Temple's bound by hand for the lowest S level of charges −1, −1, +4 with masses 3, 2, ∞

Particles 1, 2 and 3 have charges −1, −1, +4 and masses 3, 2, ∞, and move in continuous space. With ħ = 1,
H = p₁²/6 + p₂²/4 − 4/r₁ − 4/r₂ + 1/r₁₂,
where r₁ and r₂ are measured from particle 3.
The S sector has L = 0 and even parity. Its continuum starts at E∞ = −24, the 1s energy of the pair (1, 3). Enclose its lowest level E₁ with a single exponential, relative to the binding energy B = E∞ − E₁.

Bounds are rounded outwards (lower ones down, upper ones up). Gaps and the final percentages come from the printed numbers.

The next level. Removing the positive term 1/r₁₂ lowers the first levels to −40 (1s1s), −28 (1s2s) and −232/9 (1s3s). On 1s1s and 1s2s, r₁₂ has the matrix D ≈ [0.2315, −0.06208; −0.06208, 0.7626], and by Cauchy–Schwarz 1/r₁₂ is at least the operator that is D⁻¹ on them and 0 elsewhere (Bazley's projection). Adding D⁻¹ to their energies gives [−35.584, 0.359; 0.359, −26.659], with eigenvalues −35.598 and −26.645. 1s3s and the higher states stay put, so, rounding down, E₂ ≥ −26.65. With no level in between, (H − E₁)(H + 26.65) ≥ 0, which is Temple's E₁ ≥ ⟨H⟩ − σ²/(−26.65 − ⟨H⟩) for a state with ⟨H⟩ < −26.65 and variance σ².

An uncorrelated function. Take φ = exp(−12r₁ − 7.5r₂), with θᵢ the angle at particle i:
Hφ/φ = −38.0625 − 0.25/r₂ + 1/r₁₂.
Here ⟨1/r₂⟩ = 7.5 and ⟨1/r₁₂⟩ = 12540/2197, so ⟨H⟩ ≈ −38.06250 − 1.87500 + 5.70778 = −34.22972, which rounds up to −34.229. Also ⟨1/r₁₂²⟩ = 71200/169 − (5120000/6591) ln(8/5) ≈ 56.20, ⟨1/r₂²⟩ = 112.5 and ⟨1/(r₂r₁₂)⟩ = 9450/169. The covariances of 1/r₂ and 1/r₁₂ are
[56.3, 13.1; 13.1, 23.6].
Weighted by the coefficients in Hφ/φ, the diagonal gives 3.52 + 23.60 and the cross terms −6.55, so σ² ≈ 20.6. Subtracting 20.6/7.579 gives −36.95 ≤ E₁ ≤ −34.229.

A correlated function. Take φ = exp(−12r₁ − 8r₂ + 0.85r₁₂):
Hφ/φ ≈ −40.3010 + 7/(24r₁₂) + 3.4 cos θ₁ + 3.4 cos θ₂.
Here ⟨1/r₁₂⟩ ≈ 5.315, ⟨cos θ₁⟩ ≈ 0.5137 and ⟨cos θ₂⟩ ≈ 0.7706, so ⟨H⟩ ≈ −40.3010 + 1.5502 + 1.7466 + 2.6200 = −34.3842, which rounds up to −34.384. The covariances of 1/r₁₂, cos θ₁ and cos θ₂ are
[19.8, −0.354, −0.530; −0.354, 0.242, −0.0442; −0.530, −0.0442, 0.119].
Weighted by the coefficients in Hφ/φ, the diagonal gives 1.68 + 2.80 + 1.38 and the cross terms −2.78, so σ² ≈ 3.08. Subtracting 3.08/7.734 gives −34.783 ≤ E₁ ≤ −34.384.

For scale, a separate calculation with 91 Hylleraas terms gives −34.452497 ≤ E₁ ≤ −34.452437, whose upper end gives B ≈ 10.5. These are several choices of exp(−αr₁ − βr₂ + γr₁₂), some tuned on a coarse grid:
choice | α, β, γ | E₁ ≤ | σ² | E₁ ≥ | gap/B
hydrogenic | 12, 8, 0 | −34.048 | 25.5 | −37.50 | 0.33
tuned for ⟨H⟩ at γ = 0 | 11.5, 7, 0 | −34.333 | 22.77 | −37.30 | 0.28
tuned for Temple at γ = 0 | 12, 7.5, 0 | −34.229 | 20.6 | −36.95 | 0.26
tuned for ⟨H⟩ | 12, 7.5, 0.65 | −34.4195 | 4.293 | −34.973 | 0.053
tuned for Temple | 12, 8, 0.85 | −34.384 | 3.08 | −34.783 | 0.038
exact cusps | 12, 8, 1.2 | −34.3449 | 6.19 | −35.150 | 0.077

One more term, ψ = (1 + t f) exp(−12r₁ − 8r₂ + 0.85r₁₂), with t chosen for the lower bound:
f | t | E₁ ≤ | σ² | E₁ ≥ | gap/B
r₁₂² | −0.43 | −34.3513 | 2.764 | −34.711 | 0.034
r₁r₂ cos θ₃ | 1.5 | −34.408 | 1.65 | −34.621 | 0.020
r₂ | 0.096 | −34.397 | 2.883 | −34.770 | 0.036
r₂² | 1 | −34.4116 | 2.613 | −34.749 | 0.032
(r₁₂ − r₂) | −0.057 | −34.390 | 2.95 | −34.772 | 0.036
The table leaves out f = r₁₂, (r₁ − r₂)², r₁r₂ and r₁, each of which removes under 3% of the lower bound's error. For f = r₁r₂ cos θ₃, in Lehmann's form, E₁ ≥ −26.65 + ‖(H + 26.65)ψ‖²/⟨ψ|H + 26.65|ψ⟩ ≈ −26.65 − (62.90 − 1.575t + 0.4385t²)/(7.734 + 0.007456t − 0.01181t²), which at t = 1.5 is at least −34.621.

Measured from −34.452437, that function's upper bound is 0.42% of B higher and its lower bound 1.6% lower, against 53% without repulsion. Bazley's small matrix itself gives E₁ ≥ −35.60, which is 11% lower.